Bounds from concavity in the Hubbard model on a chain with four-rings and five sites per cell at n = 4/5

Spin-½ electrons move on an infinite one-dimensional lattice with sites A, B, C, D and E in each cell. Each cell's bonds, with the far end's cell offset in brackets, are of three types:
  α: A–B, A–D, A–E
  β: B–C, C–D, C–E
  γ: A–A(1)
Coordination numbers are 5 for A, 2 for B, D and E, and 3 for C.

  H = −Σ_bonds t T_ij + Σ_sites U d_i,

with T_ij = Σ_σ (c†_iσ c_jσ + h.c.), n_i = n_i↑ + n_i↓ and d_i = n_i↑ n_i↓. Here t = 1 and U = 5. There are n = 4/5 electrons per site, or 4 per cell, and e is the ground-state energy per site. What do energy bounds at other values of U prove about w = ⟨∂H/∂U⟩ per site, in any ground state at U = 5?

Bounds on e and w are rounded outwards (lower ones down, upper ones up). Gaps come from the printed numbers.

Here w = 0.2⟨d_i on A⟩ + 0.6⟨d_i on B, D and E⟩ + 0.2⟨d_i on C⟩, averaged over equivalent terms. The ground state at U = 5 is a trial state at any other U, so e(U) ≤ e(5) + (U − 5)w. A lower bound at a larger U therefore limits w from below, and one at a smaller U from above.

Lower bounds come from Anderson's argument. In a symmetry-averaged state equivalent terms have equal means, so one cell of H − μ Σ n_i has the same mean as any cluster operator h with the same total coefficient for each type of term. That mean is at least the lowest level of h over all particle numbers. The equivalent sites are B ~ D ~ E. The coefficients are optimized on the sites A0 B0 C0 A1, and then on A0 B0 A1 B1 C1 D1 E1 A2, there with T_ij and S_i·S_j allowed on further pairs (S_i the spin at i), in 14 s a point. Sites are named by position, so B1 is site B of cell 1. Upper bounds are from matrix-product states of bond dimension up to 56. The gap between the two is given relative to the energy that the upper bound gains over uncorrelated sites, filled at random so as to minimize just the on-site terms. These have energy 0.

At U = 5, with sites numbered from 1 as listed, the coefficients on four sites, at μ = 0.68, round to
  h = −3 T_12 − 3 T_23 − T_14 + 4.47 d_1 + 0.53 d_4 + 15 d_2 + 5 d_3 − 0.76 n_1 + 0.08 n_4 − 2.04 n_2 − 0.68 n_3.
With 0, 1, 2, … electrons the lowest levels are about 0.00, −5.71, −8.83, −9.212, −9.208, −7.68, −4.21, 3.54, 18.20. The proved minimum gives e ≥ [−9.2116 + 0.68 × 4]/5 ≥ −1.299.

At U = 10, the coefficients on four sites, at μ = 1.47, round to
  h = −3 T_12 − 3 T_23 − T_14 + 8.99 d_1 + 1.01 d_4 + 30 d_2 + 10 d_3 − 1.31 n_1 − 0.16 n_4 − 4.41 n_2 − 1.47 n_3.
The levels are about 0.00, −7.43, −10.57, −11.147, −11.147, −9.49, −2.14, 8.73, 35.30. The proved minimum gives e ≥ [−11.1467 + 1.47 × 4]/5 ≥ −1.054.

The table's other lower bounds, including all those on 8 sites, come from separate certificates that are not shown. Unless stated otherwise, what follows uses the better lower bound in each row.
U | lower bound, 4 sites | lower bound, 8 sites | upper bound | gap
0 | −1.859 | −1.197 | – | –
1.25 | −1.675 | −1.042 | – | –
2.5 | −1.523 | −0.930 | −0.859 | 8.3%
3.75 | −1.399 | −0.847 | – | –
5 | −1.299 | −0.786 | −0.730 | 7.7%
7.5 | −1.152 | −0.706 | – | –
10 | −1.054 | −0.659 | −0.608 | 8.4%
15 | −0.937 | −0.607 | – | –
20 | −0.870 | −0.580 | – | –

The chords from U = 5 are:
  to 0: w ≤ (−0.730 + 1.197)/5 ≤ 0.094
  to 1.25: w ≤ (−0.730 + 1.042)/3.75 ≤ 0.084
  to 2.5: w ≤ (−0.730 + 0.930)/2.5 ≤ 0.080
  to 3.75: w ≤ (−0.730 + 0.847)/1.25 ≤ 0.094
  to 7.5: w ≥ (−0.706 + 0.730)/2.5 ≥ 0.009
  to 10: w ≥ (−0.659 + 0.730)/5 ≥ 0.014
  to 15: w ≥ (−0.607 + 0.730)/10 ≥ 0.012
  to 20: w ≥ (−0.580 + 0.730)/15 ≥ 0.010
So 0.014 ≤ w ≤ 0.080, from U = 10 and 2.5. The trial state has 0.039 (uncertified). With four sites the range is −0.010 to 0.226. The short chord to 7.5 is not the best, and over so small a step the gap 0.056 amounts to 0.022 in w.

At U = 2.5 the best chords go to 7.5 and 0: w ≥ (−0.706 + 0.859)/5 ≥ 0.030 and w ≤ (−0.859 + 1.197)/2.5 ≤ 0.136, against 0.074 in the trial state.
At U = 10 the best chords go to 20 and 5: w ≥ (−0.580 + 0.608)/10 ≥ 0.002 and w ≤ (−0.608 + 0.786)/5 ≤ 0.036, against 0.014 in the trial state.
These two ranges overlap, so they do not prove that w changes at all. Concavity also fills in the table: e(6.25) is at least the average of −0.786 and −0.706, so at least −0.746, and at most −0.730 + 1.25 × (0.080) ≤ −0.630.